A four-state model of the double occupancy of C5 in tropone, bounded by hand

Tropone, C₇H₆O, is the planar ring C(O)–CH–CH–CH–CH–CH–CH, numbered 1 to 7 in that order, with O8 on C1. The ring atoms lie on a circle in the yz plane, with z pointing from its centre to C1 and numbers increasing from +z towards +y, and outside bonds are radial. Its bonds, and their symmetric copies, are C1–C2 = 1.47, C2–C3 = 1.37, C3–C4 = 1.43, C4–C5 = 1.37, C1–O8 = 1.24 and C–H = 1.09 Å. Take the Coulomb Hamiltonian Ĥ of 8 π electrons (48 more are frozen) in 8 orbitals: π₁² π₂² π₃² π₄² of Hartree–Fock (RHF) in cc-pVDZ, and the 4 virtual π combinations closest to the STO-3G space. A is the double occupancy of C5, n↑n↓ in its atomic π orbital, averaged over its C₂v images. Atomic orbitals are the valence STO-3G functions, projected on the active orbitals and Löwdin-orthogonalized.

Keep only the RHF determinant Φ and the normalized parts π₃ π₄ → π₅ π₆ of ĤΦ, π₄ → π₆ of AΦ and π₄² → π₅² of ĤΦ. In that order, rounding defines a finite model. With rows separated by semicolons, the energy above Φ's, in 0.01 Eh, is
H = [0, 7, 0, 5; 7, 67, −3, −3; 0, −3, 33, −2; 5, −3, −2, 49],
and A = 0.23978 + 0.001B, with
B = [0, 7, 55, 36; 7, 14, 49, −13; 55, 49, −62, 23; 36, −13, 23, 27].
Enclose ⟨B⟩ in the lowest eigenvector ψ of H, whose eigenvalue is E₀. Bounds are rounded outwards.

The bounds on s² and 2sΔ, and the second proof's energy U, are rounded up before they are used. Widths and the percentage come from the printed numbers.

Without its first row and column, H has Gershgorin discs that start at 67 − 3 − 3 = 61, 33 − 3 − 2 = 28 and 49 − 3 − 2 = 44. By interlacing, its second eigenvalue is at least β = 28. The discs of B give −189 ≤ B ≤ 99. A trial vector with mean energy U and variance σ² is within an angle of ψ whose sine s obeys s² ≤ σ²/(σ² + (β − U)²). If B has mean b and variance Δ² in it, splitting ψ along and across it gives b − 2sΔ − s²(b + 189) ≤ ⟨B⟩ ≤ b + 2sΔ + s²(99 − b).

Φ itself has U = b = 0, σ² = 7² + 5² = 74 and Δ² = 7² + 55² + 36² = 4370. So s² ≤ 74/(74 + 28²) ≈ 0.0863, 2sΔ ≤ 38.9, and ⟨B⟩ lies in [−56, 48].

First-order perturbation theory gives (1, −7/67, 0/33, −5/49), and 20 times that rounds to v = (20, −2, 0, −2). Then v·v = 408, Hv = (−24, 12, 10, 8) and Bv = (−86, 138, 956, 692), so U = −520/408 ≈ −1.274510, σ² = 884/408 − U² ≈ 0.54229, b = −3380/408 ≈ −8.284 and Δ² = 1419240/408 − b² ≈ 3410. So s² ≤ 0.54229/(0.54229 + 29.275²) ≈ 0.000633, 2sΔ ≤ 2.94, and ⟨B⟩ lies in [−11.4, −5.2].

Correcting each entry but the first by its residual over H_ii − U gives (20, −2 − 9.5/68.3, −10/34.3, −2 − 5.5/50.3), and 5 times that rounds to v = (100, −11, −1, −11). Then v·v = 10243, Hv = (−132, −1, 22, −4) and Bv = (−528, 640, 4770, 3423), so U = −13167/10243 ≈ −1.2854632, σ² = 17925/10243 − U² ≈ 0.097560, b = −102263/10243 ≈ −9.984 and Δ² = 35158213/10243 − b² ≈ 3333. So s² ≤ 0.097560/(0.097560 + 29.285²) ≈ 0.000114, 2sΔ ≤ 1.24, and ⟨B⟩ lies in [−11.3, −8.7].

A second proof needs no gap. If H + λB − L is positive, its mean in ψ gives λ⟨B⟩ ≥ L − E₀ ≥ L − U, with U = −1.2854 from the last v. Each L is just under the lowest eigenvalue of H + λB, found numerically, at the best of 12 round λ of each sign. For λ = 0.005 and L = −1.3413 that matrix is [1.3413, 7.035, 0.275, 5.18; 7.035, 68.4113, −2.755, −3.065; 0.275, −2.755, 34.0313, −1.885; 5.18, −3.065, −1.885, 50.4763]. Eliminating from the last row up, exactly but shown rounded, leaves [0.80972, 7.34954, 0.46844; 7.34954, 68.22519, −2.86946; 0.46844, −2.86946, 33.96091], then [0.80325, 7.38912; 7.38912, 67.98274], and finally 0.80325 − 7.38912²/67.98274 ≈ 0.0001. All pivots are positive, so ⟨B⟩ ≥ (−1.3413 + 1.2854)/0.005 = −11.18.

For λ = −0.005 and L = −1.2386 that matrix is [1.2386, 6.965, −0.275, 4.82; 6.965, 68.1686, −3.245, −2.935; −0.275, −3.245, 34.5486, −2.115; 4.82, −2.935, −2.115, 50.1036]. Eliminating from the last row up, exactly but shown rounded, leaves [0.77491, 7.24735, −0.07154; 7.24735, 67.99667, −3.36889; −0.07154, −3.36889, 34.45932], then [0.77476, 7.24036; 7.24036, 67.66731], and finally 0.77476 − 7.24036²/67.66731 ≈ 5×10⁻⁵. All pivots are positive, so ⟨B⟩ ≤ (−1.2386 + 1.2854)/(−0.005) = −9.36.

The second proof's interval is 1.4 times narrower than the first proof's best. Together they put ⟨B⟩ in [−11.18, −9.36], and this model's ⟨A⟩ in [0.2286, 0.23042]. Diagonalization (uncertified) gives E₀ = −1.2875, a second eigenvalue of 32.5 against β = 28, and ⟨B⟩ = −10.263, of whose size the width is 18%. With all ¹A₁ states of these orbitals, ⟨A⟩ would be 0.1661; the bounds cover neither the truncation nor the rounding.